Density-matrix bounds for fluorodiacetylene (C₄HF) as the C1–C2 bond stretches, (8e, 8o)

The model geometry is linear, with these bond lengths in Å: C1–C2 1.20; C2–C3 1.36; C3–C4 1.20; C4–F 1.28; C1–H 1.05. From there C1–C2 is set to r = 1, 1.2, 1.4, 1.7, 2, 2.4 and 3 Å, the pieces moving rigidly. At each point H is the Coulomb Hamiltonian of 8 electrons in the 8 natural orbitals of a ¹A₁ CASSCF/6-31G solution, with 13 inner orbitals (9 a₁, 2 b₁, 2 b₂) kept full. This finite model is defined by its integrals in double precision, and its lower bounds say nothing about the continuum.

Orbitals at 1.2 Å (C2v labels; main atomic weights):
1 (a₁): σ(C2–C3); C3 2p 34%, C2 2p 29%, C2 2s 18%
2 (a₁): σ(C1–C2); C1 2p 30%, C2 2s 25%, C2 2p 23%
3 (b₁), 4 (b₂): π(C1–C2); C1 2p 49%, C2 2p 49%
5 (b₁), 6 (b₂): π*(C1–C2); C1 2p 50%, C2 2p 46%
7 (a₁): σ*(C1–C2, C2–C3); C2 2s 50%, C1 2s 26%
8 (a₁): σ*(C1–C2, C2–C3); C2 2p 41%, C3 2s 25%, C1 2s 14%

E(r) is H's lowest singlet eigenvalue, in millihartree (mEh) from −251.233 hartree. The correlation energy will mean its depth below the restricted Hartree–Fock solution of H that is reached from Φ, the closed-shell determinant of these orbitals with most weight in that state. How do the lower bounds hold up along this path, and do MP2 or coupled cluster fall below them?

Energy bounds are rounded outwards (lower ones down, upper ones up), and MP2, CCSD and CCSD(T) energies towards E. The bounds' gaps, and the percentages that follow, come from the printed numbers.

⟨H⟩ is linear in the one- and two-electron density matrices (the moments), so its minimum under conditions that every state obeys is a lower bound, here certified in interval arithmetic. The minimizing moments are called the optimum. With annihilators a, occupations n = a†a and their total N, ⟨B†B⟩ ≥ 0 for any linear combination B of monomials aa (D), a†a† (Q) or a†a (G). For aaa (T1) or a†aa (T2), the three-electron terms cancel in ⟨B†B + BB†⟩ ≥ 0. The moments are spin-invariant, and obey the sum rules ⟨X(N − 8)⟩ = ⟨XS_z⟩ = 0 for X = 1 or a†a.

Full CI gives the trial state Ψ (¹A₁), which is numerically exact, so the gaps below are the lower bounds' own slack.
r | natural occupations | weight of Φ | correlation energy | E ≤
1 Å | 1.99 1.99 1.96 1.96 0.04 0.04 0.01 0.01 | 0.95 | 97.9 | 25.366
1.2 Å | 1.99 1.98 1.94 1.94 0.06 0.06 0.02 0.01 | 0.93 | 124 | −123.776
1.4 Å | 1.99 1.97 1.90 1.90 0.10 0.10 0.04 0.01 | 0.88 | 156 | −88.192
1.7 Å | 1.99 1.93 1.77 1.77 0.23 0.23 0.08 0.01 | 0.75 | 219 | 44.24
2 Å | 1.99 1.81 1.51 1.51 0.49 0.49 0.20 0.01 | 0.50 | 267 | 151.89
2.4 Å | 1.99 1.53 1.21 1.21 0.79 0.79 0.48 0.01 | 0.22 | 335 | 217.90
3 Å | 1.99 1.20 1.06 1.06 0.94 0.94 0.80 0.01 | 0.10 | 438 | 239.912

Lower bounds, with each gap as a share of the correlation energy:
r | DQ | DQG | DQG+T1 | DQG+T1+T2
1 Å | −394 (428%) | 15.62 (10%) | 22.39 (3.0%) | 24.988 (0.39%)
1.2 Å | −689 (456%) | −136.34 (10%) | −128.49 (3.8%) | −124.572 (0.64%)
1.4 Å | −837 (480%) | −104.48 (10%) | −95.37 (4.6%) | −89.725 (0.98%)
1.7 Å | −1037 (494%) | 22.1 (10%) | 33.12 (5.1%) | 40.99 (1.5%)
2 Å | −1230 (518%) | 127.8 (9.0%) | 140.72 (4.2%) | 148.29 (1.3%)
2.4 Å | −1428 (491%) | 198.32 (5.8%) | 209.62 (2.5%) | 215.84 (0.61%)
3 Å | −1639 (429%) | 225.47 (3.3%) | 234.09 (1.3%) | 238.792 (0.26%)
mean seconds | 0.05 | 0.09 | 0.2 | 1.3

Next is the DQG optimum, uncertified. An eigenvalue is the least value of a condition's mean square over B with coefficients of norm 1 (– if above −10⁻⁵). At 3 Å another singlet is so close that the optimum may resemble a mixture of states.
r | DQG gap | largest difference from Ψ's occupations | T1 eigenvalue | T2 eigenvalue | gap closed by T1
1 Å | 9.746 | 0.0040 | −0.0038 | −0.0054 | 69%
1.2 Å | 12.564 | 0.0073 | −0.0057 | −0.0077 | 62%
1.4 Å | 16.288 | 0.014 | −0.0067 | −0.0094 | 56%
1.7 Å | 22.14 | 0.010 | −0.023 | −0.031 | 50%
2 Å | 24.09 | 0.021 | −0.031 | −0.053 | 54%
2.4 Å | 19.58 | 0.10 | −0.085 | −0.14 | 58%
3 Å | 14.442 | 0.31 | −0.061 | −0.097 | 60%

At 1.2 Å, Ψ has the leading weights |22220000⟩ 0.926, |22111100⟩ 0.018, |22200200⟩ 0.015 (digits are occupations of that point's natural orbitals, in order). The DQG optimum violates T1, for example on orbitals 1 [σ(C2–C3)], 2 [σ(C1–C2)] and 7, 8 [σ*(C1–C2, C2–C3)]. Take B₁ = a₈↑a₇↑a₂↑ and B₂ = a₈↑a₇↑a₁↑ (braces are anticommutators).
rounded mean of | Ψ | DQG
{B₁†, B₁} = n₂↑n₇↑n₈↑ + (1−n₂↑)(1−n₇↑)(1−n₈↑) = 1 − n₂↑ − n₇↑ − n₈↑ + n₂↑n₇↑ + n₂↑n₈↑ + n₇↑n₈↑ | 0.0017 | 0.0013
{B₂†, B₂} = n₁↑n₇↑n₈↑ + (1−n₁↑)(1−n₇↑)(1−n₈↑) | 0.0009 | 0.0006
{B₁†, B₂} = [n₇↑n₈↑ − (1−n₇↑)(1−n₈↑)]a†₂↑a₁↑ = −(1 − n₇↑ − n₈↑)a†₂↑a₁↑ | 0.0008 | 0.0022
In the last column the cross term's size exceeds the Cauchy–Schwarz limit √(0.0013×0.0006) = 0.0009. For B = B₁ − B₂, ⟨B†B + BB†⟩ = 0.0013 + 0.0006 − 2×0.0022 = −0.0025, against 0.0010 in Ψ. Alone, this 2×2 block gives E ≥ −136.11, closing 1.8% of the gap.

That optimum also violates T2, for example on orbitals 2 [σ(C1–C2)], 3, 4 [π(C1–C2)], 5, 6 [π*(C1–C2)] and 7 [σ*(C1–C2, C2–C3)]. Take B₁ = a†₃↓a₇↑a₆↑, B₂ = a†₅↓a₆↑a₂↑ and B₃ = a†₅↓a₇↑a₄↑.
rounded mean of | Ψ | DQG
{B₁†, B₁} = (1−n₃↓)n₆↑n₇↑ + n₃↓(1−n₆↑)(1−n₇↑) = n₃↓ − n₃↓n₆↑ − n₃↓n₇↑ + n₆↑n₇↑ | 0.9393 | 0.9377
{B₂†, B₂} = n₂↑(1−n₅↓)n₆↑ + (1−n₂↑)n₅↓(1−n₆↑) | 0.0230 | 0.0245
{B₃†, B₃} = n₄↑(1−n₅↓)n₇↑ + (1−n₄↑)n₅↓(1−n₇↑) | 0.0132 | 0.0099
{B₁†, B₂} = −[n₆↑ + (1−n₆↑)]a†₅↓a†₇↑a₃↓a₂↑ = −a†₅↓a†₇↑a₃↓a₂↑ | −0.0440 | −0.0533
{B₁†, B₃} = −[n₇↑ + (1−n₇↑)]a†₅↓a†₆↑a₄↑a₃↓ = −a†₅↓a†₆↑a₄↑a₃↓ | −0.0798 | −0.0897
{B₂†, B₃} = [(1−n₅↓) + n₅↓]a†₂↑a†₆↑a₇↑a₄↑ = a†₂↑a†₆↑a₇↑a₄↑ | 0.0116 | 0.0136
For B = B₁ − 4B₂ + 10B₃, the last column gives ⟨B†B + BB†⟩ = 0.9377 + 16×0.0245 + 100×0.0099 + 8×0.0533 − 20×0.0897 − 80×0.0136 = −0.1359, against 0.4553 in Ψ. Alone, this 3×3 block gives E ≥ −136.32, closing 0.2% of the gap.

At 2 Å, where the DQG gap is largest in mEh, Ψ has the leading weights |22220000⟩ 0.502, |22111100⟩ 0.102, |22200200⟩ 0.101. The DQG optimum violates T1, for example on orbitals 3 [π(C1–C2)], 5 [π*(C1–C2)] and 7 [σ*(C1–C2)]. Take B₁ = a₇↓a₇↑a₅↑ and B₂ = a₅↑a₃↓a₃↑.
rounded mean of | Ψ | DQG
{B₁†, B₁} = n₅↑n₇↑n₇↓ + (1−n₅↑)(1−n₇↑)(1−n₇↓) = 1 − n₅↑ − n₇↑ − n₇↓ + n₅↑n₇↑ + n₅↑n₇↓ + n₇↑n₇↓ | 0.674 | 0.713
{B₂†, B₂} = n₃↑n₃↓n₅↑ + (1−n₃↑)(1−n₃↓)(1−n₅↑) | 0.003 | 0.000
{B₁†, B₂} = [n₅↑ + (1−n₅↑)]a†₇↑a†₇↓a₃↓a₃↑ = a†₇↑a†₇↓a₃↓a₃↑ | −0.043 | −0.105
In the last column B₂ has a mean square of about zero, which by Cauchy–Schwarz leaves no room for such a cross term. For B = B₁ + 5B₂, ⟨B†B + BB†⟩ = 0.713 + 25×0.000 − 10×0.105 = −0.337, against 0.319 in Ψ. Alone, this 2×2 block gives E ≥ 128.1, closing 1.2% of the gap.

That optimum also violates T2, for example on orbitals 2 [σ(C1–C2)], 4 [π(C1–C2)], 5, 6 [π*(C1–C2)] and 7 [σ*(C1–C2)]. Take B₁ = a†₅↓a₆↑a₂↑ and B₂ = a†₅↓a₇↑a₄↑.
rounded mean of | Ψ | DQG
{B₁†, B₁} = n₂↑(1−n₅↓)n₆↑ + (1−n₂↑)n₅↓(1−n₆↑) = n₅↓ − n₂↑n₅↓ + n₂↑n₆↑ − n₅↓n₆↑ | 0.134 | 0.172
{B₂†, B₂} = n₄↑(1−n₅↓)n₇↑ + (1−n₄↑)n₅↓(1−n₇↑) | 0.082 | 0.021
{B₁†, B₂} = [(1−n₅↓) + n₅↓]a†₂↑a†₆↑a₇↑a₄↑ = a†₂↑a†₆↑a₇↑a₄↑ | 0.067 | 0.076
In the last column the cross term's size exceeds the Cauchy–Schwarz limit √(0.172×0.021) = 0.060. For B = B₁ − 2B₂, ⟨B†B + BB†⟩ = 0.172 + 4×0.021 − 4×0.076 = −0.048, against 0.194 in Ψ. Alone, this 2×2 block gains next to nothing.

At 3 Å, Ψ has the leading weights |22111100⟩ 0.108, |22220000⟩ 0.101, |21121010⟩ 0.085. The DQG optimum violates T1, for example on orbitals 3, 4 [π(C1–C2)] and 5 [π*(C1–C2)]. Take B₁ = a₅↑a₄↓a₄↑ and B₂ = a₅↑a₃↓a₃↑.
rounded mean of | Ψ | DQG
{B₁†, B₁} = n₄↑n₄↓n₅↑ + (1−n₄↑)(1−n₄↓)(1−n₅↑) = 1 − n₄↑ − n₄↓ − n₅↑ + n₄↑n₄↓ + n₄↑n₅↑ + n₄↓n₅↑ | 0.334 | 0.289
{B₂†, B₂} = n₃↑n₃↓n₅↑ + (1−n₃↑)(1−n₃↓)(1−n₅↑) | 0.000 | 0.009
{B₁†, B₂} = [n₅↑ + (1−n₅↑)]a†₄↑a†₄↓a₃↓a₃↑ = a†₄↑a†₄↓a₃↓a₃↑ | 0.000 | −0.109
In the last column the cross term's size exceeds the Cauchy–Schwarz limit √(0.289×0.009) = 0.051. For B = B₁ + 2B₂, ⟨B†B + BB†⟩ = 0.289 + 4×0.009 − 4×0.109 = −0.111, against 0.334 in Ψ. Alone, this 2×2 block, the better of two tried, gives E ≥ 225.49, closing 0.1% of the gap.

MP2, CCSD (iterated from the CISD amplitudes) and CCSD(T) are floating-point values for the same H, on the restricted Hartree–Fock solution that Φ relaxes to. A value below a lower bound is marked with the first rung that shows it. A – means that the method was not run, the reference being too poor, or did not converge. Unmarked values lie above E.
r | HOMO–LUMO gap (hartree) | MP2 | CCSD | CCSD(T)
1 Å | 0.98 | 37.2 | 25.96 | 25.83
1.2 Å | 0.76 | −112.4 | −122.40 | −122.58
1.4 Å | 0.60 | −79.6 | −85.4 | −85.6
1.7 Å | 0.44 | 47.9 | 49.7 | 48.5
2 Å | 0.41 | 338.9 | 167.8 | 45.3 < DQG
2.4 Å | 0.29 | 488.3 | – | –
3 Å | 0.18 | 583.5 | – | –
CCSD(T) is below this H's exact energy at 2 Å, by at least 148.29 − 45.3 = 102.99 mEh (39% of the correlation energy).

One point's lower bound and another's upper bound enclose E(3 Å) − E(1.2 Å), which the trial energies put at 363.688.
conditions | at least | at most | width over that
DQG | 225.47 − (−123.776) = 349.246 | 239.912 − (−136.34) = 376.252 | 7.4%
DQG+T1 | 234.09 − (−123.776) = 357.866 | 239.912 − (−128.49) = 368.402 | 2.9%
DQG+T1+T2 | 238.792 − (−123.776) = 362.568 | 239.912 − (−124.572) = 364.484 | 0.53%
DQG proves that 1.2 Å is the lowest of these points in this orbital space, whereas DQ cannot rule out 1 Å, 1.4 Å, 1.7 Å, 2 Å, 2.4 Å or 3 Å.